Temple's bound for He₂H₃⁶⁺ as a piece of the body-centred cubic lattice

Nuclei 1–5, of charges 2, 1, 2, 1, 1, are fixed at (0,0,2), (1,1,1), (2,0,0), (3,1,1) and (4,2,2), in units of 1.5/√3. An electron in ℝ³, at distances r₁, …, r₅ from them, has H = −½Δ − 2/r₁ − 1/r₂ − 2/r₃ − 1/r₄ − 1/r₅ in atomic units. We enclose its ground energy E from a trial function's mean ⟨H⟩ and variance σ².

Bounds are rounded outwards (lower ones down, upper ones up), and gaps come from the printed numbers. Each basis's ⟨H⟩ and Eckart's numerator are rounded up, and ρ and Eckart's denominator down.

The point group is C₁, and no two sites are equivalent. The distances, which the sums use unrounded, are
site | to 1 | to 2 | to 3 | to 4 | to 5 | others' charge/distance, summed | ⟨H⟩ in its 1s orbital
1 | 0 | 1.5 | 2.45 | 2.87 | 3.87 | 2.09 | −4.08
2 | 1.5 | 0 | 1.5 | 1.73 | 2.87 | 3.59 | −3.71
3 | 2.45 | 1.5 | 0 | 1.5 | 3 | 2.48 | −4.47
4 | 2.87 | 1.73 | 1.5 | 0 | 1.5 | 3.27 | −3.47
5 | 3.87 | 2.87 | 3 | 1.5 | 0 | 2.20 | −2.60

If ρ is at most the next level, then ⟨(H−E)(H−ρ)⟩ ≥ 0, so E ≥ ⟨H⟩ − σ²/(ρ − ⟨H⟩) once ⟨H⟩ < ρ. Birman–Schwinger with N Sturmian shells on each of the 5 sites and a bounded tail certifies these floors under the first three levels:
N | lowest | second | third | time
2 | −6.77 | −6.74 | −4.79 | 60 ms
4 | −5.03 | −4.75 | −3.66 | 90 ms
6 | −4.77 | −4.33 | −3.44 | 0.3 s
8 | −4.71 | −4.22 | −3.38 | 1.8 s
9 | −4.693 | −4.192 | −3.370 | 4.3 s
So take ρ = −4.2.

As a first trial function u, add up
3e^(−3r₁²);
e^(−0.4r₂²) + 2e^(−3r₂²);
2e^(−0.4r₃²) + 10e^(−3r₃²);
e^(−0.4r₄²) + e^(−3r₄²).
With T = −½Δ and V = T − H, normalized u has ⟨T⟩ = 1.409, ⟨V⟩ = 5.841, ‖Tu‖² = 7.57, 2⟨Tu,Vu⟩ = 27.09 and ⟨V²⟩ = 43.54. So ⟨H⟩ is in [−4.432, −4.431] and σ² = ‖Hu‖² − ⟨H⟩² ≈ 7.57 − 27.09 + 43.54 − 19.64, from unrounded integrals, is at most 4.39, which gives E ≥ −4.432 − 4.39/0.231 ≥ −23.5.

Now give each site Gaussians with exponents 0.08×2.5ʲ, j = 0–31 for s, 1–10 for p, 1–6 for d and 2–4 for f; the interval integrals take 24 s. Temple uses the Ritz vector, and Lehmann's bound is Temple's maximized over the basis, which grows in j or in angular momentum, whichever gives the smaller σ². The split is the percentage of σ² within 0.06 of a site, from 0.06 to 0.6, and beyond 0.6 (uncertified).
basis | size | ⟨H⟩ | σ² ≤ | split | Temple | Lehmann | its gap/(−E)
s, j≤3 | 20 | −4.445 | 3.26 | 34/53/13 | −17.76 | −15.94 | 247%
s, j≤6 | 35 | −4.606 | 2.72 | 80/15/5 | −11.31 | −9.59 | 107%
s, j≤10 | 55 | −4.611 | 0.702 | 74/9/17 | −6.32 | −6.12 | 32%
s, j≤15 | 80 | −4.612 | 0.238 | 24/24/52 | −5.19 | −5.15 | 12%
sp, j≤15 | 230 | −4.660 | 0.0616 | 84/4/12 | −4.80 | −4.79 | 2.8%
sp, j≤20 | 255 | −4.6603 | 0.0155 | 35/15/50 | −4.694 | −4.692 | 0.68%
spd, j≤20 | 405 | −4.6616 | 0.00586 | 90/3/7 | −4.675 | −4.674 | 0.27%
spd, j≤25 | 430 | −4.66166 | 0.00115 | 47/14/39 | −4.6642 | −4.6640 | 0.050%
spdf, j≤25 | 535 | −4.66169 | 0.000634 | 85/5/10 | −4.6631 | −4.6630 | 0.028%
spdf, j≤31 | 565 | −4.661696 | 0.000135 | 30/24/46 | −4.66199 | −4.66194 | 0.0052%
In the last row Temple's bound is 0.000135/0.462 ≈ 0.00029 under ⟨H⟩, and beats the Sturmian floor −4.693.

Raising the top exponent from 7.3×10⁶ to 7.1×10⁸ divides σ² by 5.1 and lifts Temple's bound by 0.011, while the unrounded ⟨H⟩ moves by less than 10⁻⁹. A missing cusp costs variance in proportion to (charge × ψ)² at the site. The best ψ has |ψ| = 0.40 at {1}, |ψ| = 0.36 at {2}, |ψ| = 1.3 at {3}, |ψ| = 0.23 at {4} and |ψ| = 0.018 at {5}, which, counting every site, predicts shares of 8%, 2%, 89%, 1% and <1%; within 0.06 of the sites, the row spd, j≤20 has 8%, 2%, 89%, 1% and <1%.

Leaving out some of the 565 functions moves the two unrounded bounds as follows:
left out | ⟨H⟩ rises by | Lehmann falls by
j>10 | 2.4×10⁻⁵ | 0.87
exponents up to 0.2 | 9.3×10⁻⁶ | 0.00011
p | 0.0047 | 0.085
d | 0.00080 | 0.014
f | 3.4×10⁻⁵ | 0.00095
those on {1} | 0.014 | 0.0088
those on {2} | 0.0080 | 0.11
those on {3} | 0.16 | 0.44
those on {4} | 0.0034 | 0.068
those on {5} | 2.0×10⁻⁵ | 0.00065

The second level's floor from N = 4, −4.75, is under E itself and can't serve as ρ. With ρ = −4.33 from N = 6, Temple's last gap would be 0.00041 in place of 0.00029. Lehmann's method with two levels under ρ = −3.37 gives E ≥ −4.66179. Its floor for the second level, with the second Ritz value, puts that level in [−4.13169, −4.13154], which is [0.53000, 0.53025] above E. By Eckart's inequality, at most (⟨H⟩ − E)/(ρ − E) ≤ 9.4×10⁻⁵/0.461 ≤ 0.00021 of the last Ritz vector's squared norm lies outside the true state. Altogether −4.66179 ≤ E ≤ −4.661696.